The spinless Salpeter equation for a particle of mass 0.5 in a power plus a logarithm

In the continuum in three dimensions (ħ = c = 1), H = √(p² + 0.25) + V(r), with V = √r + ln r. Bound the lowest level E for ℓ = 0, 1 and 2. Gaps are relative to the kinetic energy, without the rest mass.

Bounds are rounded outwards (lower ones down, upper ones up). Gaps and other percentages come from the printed numbers.

Two local substitutes for the root give lower bounds. One is Herbst's inequality, which in the sector ℓ is |p| ≥ C/r with C = 2Γ(ℓ/2 + 1)²/Γ(ℓ/2 + ½)². It's applied after √(p² + 0.25) ≥ s|p| + 0.5√(1 − s²) for any s in [0, 1]. The other uses that the square root is operator monotone: for any φ(r), 0.25 + p² ≥ M = 0.25 + φ′ + (2ℓ + 2)φ/r − φ², so H ≥ V + √M if M ≥ 0. From above, the root lies below each tangent (0.25 + p² + μ²)/(2μ), which gives a Schrödinger operator, and Ritz's method can take it exactly in momentum space. All bounds are proved in interval arithmetic. Brackets show the gap to the best bound on the other side.

For ℓ = 0, where the kinetic energy is about 1.13 (uncertified):
- With C = 2/π and s = 0.95, V + 0.95C/r ≥ 1.216, with its minimum at r ≈ 0.45, and the mass adds about 0.156, so E ≥ 1.37 (69%).
- φ = 3.6/(2 + r) gives M = 0.25 + 7.2/(r(2 + r)) − 16.56/(2 + r)² and E ≥ 1.81 (30%), tightest at r ≈ 0.65.
- φ = 1.66/(2 + r) + 1.357r/(1 + r²) gives M = 0.25 + 3.32/(r(2 + r)) + 4.071/(1 + r²) − 4.4156/(2 + r)² − 4.50524r/((2 + r)(1 + r²)) − 4.555449r²/(1 + r²)² and E ≥ 2.00 (13%), tightest at r ≈ 0.30 and 0.91.
- The best φ solves a Klein–Gordon problem: a validated node count shows 0.25 + p² ≥ max(2.03 − V, 0)², so E ≥ 2.03 (10%).
- The nonrelativistic tangent μ = 0.5 adds 0.5 to the level of p² + V, at most 2.318, so E ≤ 2.82 (70%).
- The tangent μ = 1.6 adds about 0.878 to the level of p²/3.2 + V, at most 1.428, so E ≤ 2.31 (25%).
- The radial function e^(−1.8r) has ⟨V⟩ ≈ 0.518 and ⟨p²⟩ = 3.24, so Jensen's inequality would put its kinetic term below 1.869. Its momentum density, ∝ p²/(p² + 3.24)⁴, gives about 1.632, so E ≤ 2.15 (11%).
- Polynomials of 4, 6 and 8 terms times e^(−2.5r) give E ≤ 2.1485, 2.1484 and 2.1484 (3.2 s).
So 2.03 ≤ E ≤ 2.1484, a gap of 10%. The last Ritz step gained under 0.1% of that.

For ℓ = 1, where the kinetic energy is about 1.24 (uncertified):
- With C = π/2 and s = 0.96, V + 0.96C/r ≥ 2.507, with its minimum at r ≈ 1.0, and the mass adds about 0.140, so E ≥ 2.64 (36%).
- φ = 9.5/(5 + r) gives M = 0.25 + 38/(r(5 + r)) − 99.75/(5 + r)² and E ≥ 2.93 (13%), tightest at r ≈ 1.2.
- φ = 9.5/(5 + r) − 1.5e^(−2r) gives M = 0.25 + 38/(r(5 + r)) − 99.75/(5 + r)² − 6e^(−2r)/r + 3e^(−2r) + 28.5e^(−2r)/(5 + r) − 2.25e^(−4r) and E ≥ 3.001 (7.3%), tightest at r ≈ 1.1.
- The best φ gives E ≥ 3.052 (3.2%).
- The nonrelativistic tangent μ = 0.5 adds 0.5 to the level of p² + V, at most 3.3042, so E ≤ 3.805 (61%).
- The tangent μ = 1.7 adds about 0.9235 to the level of p²/3.4 + V, at most 2.2752, so E ≤ 3.199 (12%).
- The radial function r e^(−1.8r) has ⟨V⟩ ≈ 1.3746 and ⟨p²⟩ = 3.24, so Jensen's inequality would put its kinetic term below 1.8682. Its momentum density, ∝ p⁴/(p² + 3.24)⁶, gives about 1.7187, so E ≤ 3.094 (3.4%).
- Polynomials of 4, 6 and 8 terms times r e^(−2r) give E ≤ 3.09158, 3.09156 and 3.09156 (3.1 s).
So 3.052 ≤ E ≤ 3.09156, a gap of 3.2%. The last Ritz step gained under 0.1% of that.

For ℓ = 2, where the kinetic energy is about 1.32 (uncertified):
- With C = 8/π and s = 0.96, V + 0.96C/r ≥ 3.259, with its minimum at r ≈ 1.5, and the mass adds about 0.140, so E ≥ 3.39 (25%).
- φ = 11/(5 + r) gives M = 0.25 + 66/(r(5 + r)) − 132/(5 + r)² and E ≥ 3.59 (9.6%), tightest at r ≈ 1.7.
- φ = 12.2/(5 + r) − 4r e^(−2r) gives M = 0.25 + 73.2/(r(5 + r)) − 161.04/(5 + r)² − 28e^(−2r) + 8r e^(−2r) + 97.6r e^(−2r)/(5 + r) − 16r²e^(−4r) and E ≥ 3.673 (3.4%), tightest at r ≈ 1.7.
- The best φ gives E ≥ 3.698 (1.5%).
- The nonrelativistic tangent μ = 0.5 adds 0.5 to the level of p² + V, at most 3.9818, so E ≤ 4.482 (59%).
- The tangent μ = 1.8 adds about 0.96944 to the level of p²/3.6 + V, at most 2.83057, so E ≤ 3.801 (7.8%).
- The radial function r² e^(−1.9r) has ⟨V⟩ ≈ 1.8710 and ⟨p²⟩ = 3.61, so Jensen's inequality would put its kinetic term below 1.9647. Its momentum density, ∝ p⁶/(p² + 3.61)⁸, gives about 1.8481, so E ≤ 3.720 (1.7%).
- Polynomials of 4, 6 and 8 terms times r² e^(−2r) give E ≤ 3.71737, 3.71736 and 3.71736 (2.9 s).
So 3.698 ≤ E ≤ 3.71736, a gap of 1.5%. The last Ritz step gained under 0.1% of that.

The step from ℓ = 0 to ℓ = 1 is therefore between 0.90 and 1.07.